Temple–Kato bounds from the top down for a hindered plane rotor

A plane rotor has H = −d²/dθ² + V with V = −(1/5) cos θ + (1/20) cos 2θ − (1/2) cos 3θ, on 2π-periodic functions and in units of its rotational constant. E₀ < E₁ < … are its levels among states odd in θ. Starting from a crude lower bound on E₂, enclose E₁ and then E₀.

Bounds are rounded outwards (lower ones down, upper ones up). Gaps and percentages come from the rounded numbers as printed.

Writing ψ = f(θ) sin θ turns H into −∇² + V on f, where ∇²f = f″ + 2f′ cot θ, with weight sin²θ, and V gains the constant 1. With c = cos θ ∈ [−1, 1] and the constant 1 included, V = −2c³ + c²/10 + 13c/10 + 19/20.

Without V, level n is n(n + 2). Since
  V − 1/3 = −2c³ + c²/10 + 13c/10 + 37/60 = (1 − c)[2(c + 19/40)² + 119/800] + 1/60 ≥ 0
min–max gives E₂ ≥ 8 + 1/3 = 25/3.

Write η for a state's mean energy and σ² for its variance. For χ = c, (H − 4)χ = −2c⁴ + c³/10 + 13c²/10 − c/20. Averaging over the normalized measure, ⟨cⁿ⁺²⟩/⟨cⁿ⟩ = (n + 1)/(n + 4) and odd moments vanish, so ⟨c²⟩ = 1/4, ⟨c⁴⟩ = 1/8, ⟨c⁶⟩ = 5/64 and ⟨c⁸⟩ = 7/128. Then
  ‖χ‖² = ⟨c²⟩ = 1/4
  (χ, (H − 4)χ) = ⟨−2c⁵ + c⁴/10 + 13c³/10 − c²/20⟩ = 1/80 − 1/80 = 0
  ‖(H − 4)χ‖² = ⟨4c⁸ − 2c⁷/5 − 519c⁶/100 + 23c⁵/50 + 42c⁴/25 − 13c³/100 + c²/400⟩ = 7/32 − 519/1280 + 21/100 + 1/1600 = 153/6400
so η₁ = 4 and σ₁² = (153/6400)/(1/4) = 153/1600. As (H − E₁)(H − 25/3) ≥ 0, E₁ ≥ 4 − (153/1600)/(25/3 − 4) = 82741/20800 > 3.9779.

Now E₁ ≥ 31/8 serves in Temple's inequality for the lowest level. For f = 1, (H − 19/20)f = −2c³ + c²/10 + 13c/10. With the same moments,
  (f, (H − 19/20)f) = ⟨−2c³ + c²/10 + 13c/10⟩ = 1/40
  ‖(H − 19/20)f‖² = ⟨4c⁶ − 2c⁵/5 − 519c⁴/100 + 13c³/50 + 169c²/100⟩ = 5/16 − 519/800 + 169/400 = 69/800
so η = 19/20 + 1/40 = 39/40 and σ² = 69/800 − (1/40)² = 137/1600. Thus E₀ ≥ 39/40 − (137/1600)/(31/8 − 39/40) = 4387/4640 > 0.9454.

Since E₀ ≤ 39/40, also (H − 39/40)(H − E₁) ≥ 0, and χ gives Kato's E₁ ≤ 4 + (153/1600)/(4 − 39/40) = 19513/4840 < 4.0317.

So 0.9454 ≤ E₀ ≤ 0.9750, a gap of 1.8% of the height above the bottom of the well (1.61). Numerically (uncertified) E₀ ≈ 0.96329. On the same scale the lower bound misses it by 1.1%, and the upper by 0.73%. The interval 3.9779 ≤ E₁ ≤ 4.0317, around the numerical 4.00251, is 1.8% of the numerical spacing. Note that η₁ ≈ 4.00000 lies below E₁, so it is no upper bound.